Order of two Bloch levels at Z in a tetragonal lattice with space group P4₂/mbc

A particle in the infinite continuum has H = −∇² + V, with

V = −1.5 C₁ + 4 C₂
C₁ = cos 2x cos z − cos 2y cos z
C₂ = sin 2x sin y cos z + sin x sin 2y cos z

The coordinates are the phases bᵢ·r of the cell's reciprocal basis, so ∇² = ∂x² + ∂y² + 1.5∂z², with energies in units of ħ²b₁²/2m. Reciprocal vectors G = (h, j, l) have integer entries, and |G|² = h² + j² + 1.5l².

At Bloch vector k = (0, 0, 1/2), sector A is even under (x, y, z) → (x + π, −y + π, z), and odd under (−x + π, y + π, z) and (x, y, −z). Sector B is even under (x + π, −y + π, −z) and (−x + π, y + π, z), and odd under (x, y, −z). Bound their lowest levels, E_A and E_B, and Δ = E_B − E_A.

Bounds are rounded outwards (lower ones down, upper ones up), and each term in a sum's upper bound is rounded up. Percentages and bounds on Δ come from the printed numbers.

Term by term V ≥ −(1.5×2 + 4×2) = −11, and subdividing the cell proves V ≥ v = −6.79.

Sector A has symmetrized waves of kinetic energy 1.375, 2.375, 4.375, …, of which 14 are needed.

function | kinetic energy t | mean square
f₁ = sin y sin(z/2) | 1.375 | 1/4
f₂ = sin x cos y sin(z/2) | 2.375 | 1/8
f₃ = sin 2x sin(z/2) | 4.375 | 1/4
f₄ = sin y sin(3z/2) | 4.375 | 1/4
f₅ = cos 2x sin y sin(z/2) | 5.375 | 1/8
f₆ = sin x cos y sin(3z/2) | 5.375 | 1/8
f₇ = sin 2x sin(3z/2) | 7.375 | 1/4
f₈ = sin 2x cos 2y sin(z/2) | 8.375 | 1/8
f₉ = cos 2x sin y sin(3z/2) | 8.375 | 1/8
f₁₀ = sin 3y sin(z/2) | 9.375 | 1/4
f₁₁ = sin x cos 3y sin(z/2) | 10.375 | 1/8
f₁₂ = sin 2x cos 2y sin(3z/2) | 11.375 | 1/8
f₁₃ = sin 3y sin(3z/2) | 12.375 | 1/4
f₁₄ = sin x cos 3y sin(3z/2) | 13.375 | 1/8

C₁f₁ = −(1/4) f₁ + (1/4) f₄ − (1/2) f₅ + (1/2) f₉ + (1/4) f₁₀ − (1/4) f₁₃
C₂f₁ = −(1/4) f₂ − (1/4) f₃ + (1/4) f₆ + (1/4) f₇ + (1/4) f₈ + (1/4) f₁₁ − (1/4) f₁₂ − (1/4) f₁₄
Vf₁ = 0.375 f₁ − f₂ − f₃ − 0.375 f₄ + 0.75 f₅ + f₆ + f₇ + f₈ − 0.75 f₉ − 0.375 f₁₀ + f₁₁ − f₁₂ + 0.375 f₁₃ − f₁₄

So f₁ has energy θ = 1.375 + 0.375 = 1.75, and squared couplings (after normalization) w₂ = 1²/2 = 0.5, w₃ = 1² = 1, w₄ = 0.375² = 0.140625, w₅ = 0.75²/2 = 0.28125, w₆ = 1²/2 = 0.5, w₇ = 1² = 1, w₈ = 1²/2 = 0.5, w₉ = 0.75²/2 = 0.28125, w₁₀ = 0.375² = 0.140625, w₁₁ = 1²/2 = 0.5, w₁₂ = 1²/2 = 0.5, w₁₃ = 0.375² = 0.140625 and w₁₄ = 1²/2 = 0.5. W = V − v is nonnegative with mean 7.165 in f₁, so Cauchy–Schwarz gives W ≥ |Wf₁⟩⟨Wf₁|/⟨f₁, Wf₁⟩ (Aronszajn). This rank-one term lifts the lowest level of −∇² + v from −5.415 to at least E, for any E between that and the next level, −4.415, at which Σ w/(t + v − E) ≤ 7.165²/(E + 5.415) − 7.165. At E = −4.43 the left side is 0.5/0.015 + 1.140625/2.015 + 0.78125/3.015 + 1/5.015 + 0.78125/6.015 + 0.140625/7.015 + 0.5/8.015 + 0.5/9.015 + 0.140625/10.015 + 0.5/11.015 ≤ 33.334 + 0.567 + 0.260 + 0.200 + 0.130 + 0.021 + 0.063 + 0.056 + 0.015 + 0.046 = 34.692 and the right is at least 44.954, so E_A ≥ −4.43. V averages −0.75 in f₂, so f₁ + u f₂ has energy (1.75 − u + 0.8125 u²)/(1 + 0.5 u²), and u = 1.5 gives E_A ≤ 0.98.

Sector B starts at t = 1.375, 2.375, 4.375, …, of which 14 are needed.

function | t | mean square
g₁ = sin x sin(z/2) | 1.375 | 1/4
g₂ = cos x sin y sin(z/2) | 2.375 | 1/8
g₃ = sin x sin(3z/2) | 4.375 | 1/4
g₄ = sin 2y sin(z/2) | 4.375 | 1/4
g₅ = sin x cos 2y sin(z/2) | 5.375 | 1/8
g₆ = cos x sin y sin(3z/2) | 5.375 | 1/8
g₇ = sin 2y sin(3z/2) | 7.375 | 1/4
g₈ = cos 2x sin 2y sin(z/2) | 8.375 | 1/8
g₉ = sin x cos 2y sin(3z/2) | 8.375 | 1/8
g₁₀ = sin 3x sin(z/2) | 9.375 | 1/4
g₁₁ = cos 3x sin y sin(z/2) | 10.375 | 1/8
g₁₂ = cos 2x sin 2y sin(3z/2) | 11.375 | 1/8
g₁₃ = sin 3x sin(3z/2) | 12.375 | 1/4
g₁₄ = cos 3x sin y sin(3z/2) | 13.375 | 1/8

C₁g₁ = (1/4) g₁ − (1/4) g₃ + (1/2) g₅ − (1/2) g₉ − (1/4) g₁₀ + (1/4) g₁₃
C₂g₁ = −(1/4) g₂ − (1/4) g₄ + (1/4) g₆ + (1/4) g₇ + (1/4) g₈ + (1/4) g₁₁ − (1/4) g₁₂ − (1/4) g₁₄
Vg₁ = −0.375 g₁ − g₂ + 0.375 g₃ − g₄ − 0.75 g₅ + g₆ + g₇ + g₈ + 0.75 g₉ + 0.375 g₁₀ + g₁₁ − g₁₂ − 0.375 g₁₃ − g₁₄

Here θ = 1.375 − 0.375 = 1, and w₂ = 1²/2 = 0.5, w₃ = 0.375² = 0.140625, w₄ = 1² = 1, w₅ = 0.75²/2 = 0.28125, w₆ = 1²/2 = 0.5, w₇ = 1² = 1, w₈ = 1²/2 = 0.5, w₉ = 0.75²/2 = 0.28125, w₁₀ = 0.375² = 0.140625, w₁₁ = 1²/2 = 0.5, w₁₂ = 1²/2 = 0.5, w₁₃ = 0.375² = 0.140625 and w₁₄ = 1²/2 = 0.5. Now W has mean 6.415, and E = −4.43 lies between −5.415 and −4.415. The sum is 0.5/0.015 + 1.140625/2.015 + 0.78125/3.015 + 1/5.015 + 0.78125/6.015 + 0.140625/7.015 + 0.5/8.015 + 0.5/9.015 + 0.140625/10.015 + 0.5/11.015 ≤ 33.334 + 0.567 + 0.260 + 0.200 + 0.130 + 0.021 + 0.063 + 0.056 + 0.015 + 0.046 = 34.692, against 6.415²/0.985 − 6.415 ≥ 35.363, so E_B ≥ −4.43. V averages 0.75 in g₂, so g₁ + u g₂ has energy (1 − u + 1.5625 u²)/(1 + 0.5 u²), and u = 0.43 gives E_B ≤ 0.79.

So far −5.41 ≤ Δ ≤ 5.22, which leaves the order open. Now let P project on a sector's n functions of least kinetic energy, listed above or not. Ritz's upper bound ignores the rest. Schur's lower bound keeps the couplings to them, but lowers V to −6.79 among them. Aronszajn's lowers W = V + 6.79 ≥ 0 to WP(PWP)⁻¹PW, and also bounds the second level, which Temple's inequality needs.

sector | n | Ritz (upper) | Schur | Aronszajn | Temple | (upper − best lower)/splitting | time
A | 1 | 1.75 | −4.52 | −4.43 | no bound | 4205% | 4 ms
A | 4 | 0.79 | −2.24 | −1.85 | no bound | 1796% | 5 ms
A | 11 | 0.22 | −0.49 | −0.37 | −2.58 | 401% | 6 ms
A | 25 | −0.057 | −0.155 | −0.146 | −0.647 | 61% | 8 ms
A | 59 | −0.1174 | −0.1210 | −0.1208 | −0.1627 | 2.3% | 15 ms
A | 131 | −0.120240 | −0.120275 | −0.120274 | −0.121032 | 0.023% | 44 ms
A | 293 | −0.12027021 | −0.12027027 | −0.12027027 | −0.12027207 | 4.1×10⁻⁵% | 0.2 s
B | 1 | 1.00 | −4.54 | −4.43 | no bound | 3695% | 4 ms
B | 4 | 0.39 | −1.99 | −1.69 | no bound | 1415% | 5 ms
B | 11 | 0.01 | −0.56 | −0.47 | −1.65 | 327% | 5 ms
B | 25 | −0.219 | −0.291 | −0.284 | −0.544 | 44% | 7 ms
B | 59 | −0.2646 | −0.2679 | −0.2678 | −0.2942 | 2.2% | 13 ms
B | 131 | −0.267204 | −0.267235 | −0.267234 | −0.267710 | 0.020% | 36 ms
B | 293 | −0.26723098 | −0.26723102 | −0.26723103 | −0.26723192 | 2.7×10⁻⁵% | 0.2 s

Hence −0.14696081 ≤ Δ ≤ −0.14696071, and B is lower. Among all the levels at this k (uncertified), E_A is shared by bands 7 and 8 and E_B is shared by bands 5 and 6.

First-order perturbation theory gives Δ = −0.75. Second order gives 1.75 − 0.5/1 − 1.140625/3 − 0.78125/4 − 1/6 − 0.78125/7 − 0.140625/8 − 0.5/9 − 0.5/10 − 0.140625/11 − 0.5/12 ≈ 0.2186 for A, which is provably too high, by about 231% of |Δ|. For B it gives 1 − 0.5/1 − 1.140625/3 − 0.78125/4 − 1/6 − 0.78125/7 − 0.140625/8 − 0.5/9 − 0.5/10 − 0.140625/11 − 0.5/12 ≈ −0.5314, which is provably too low, by about 180% of |Δ|.

Against E_A ≈ −0.120, at n = 11 the Ritz value, 0.211, is 0.331 too high and the Schur bound, −0.487, is 0.367 too low. The omitted part of the state has mean kinetic energy 12 and mean potential −1.7 (uncertified), where the bound assumes −6.79. Giving every omitted function the least of their kinetic energies, 9.375, makes the Schur bound −0.902, which multiplies its error by 2.1. Using the floor −11 instead makes the Schur bound −2.233, which multiplies its error by 5.8.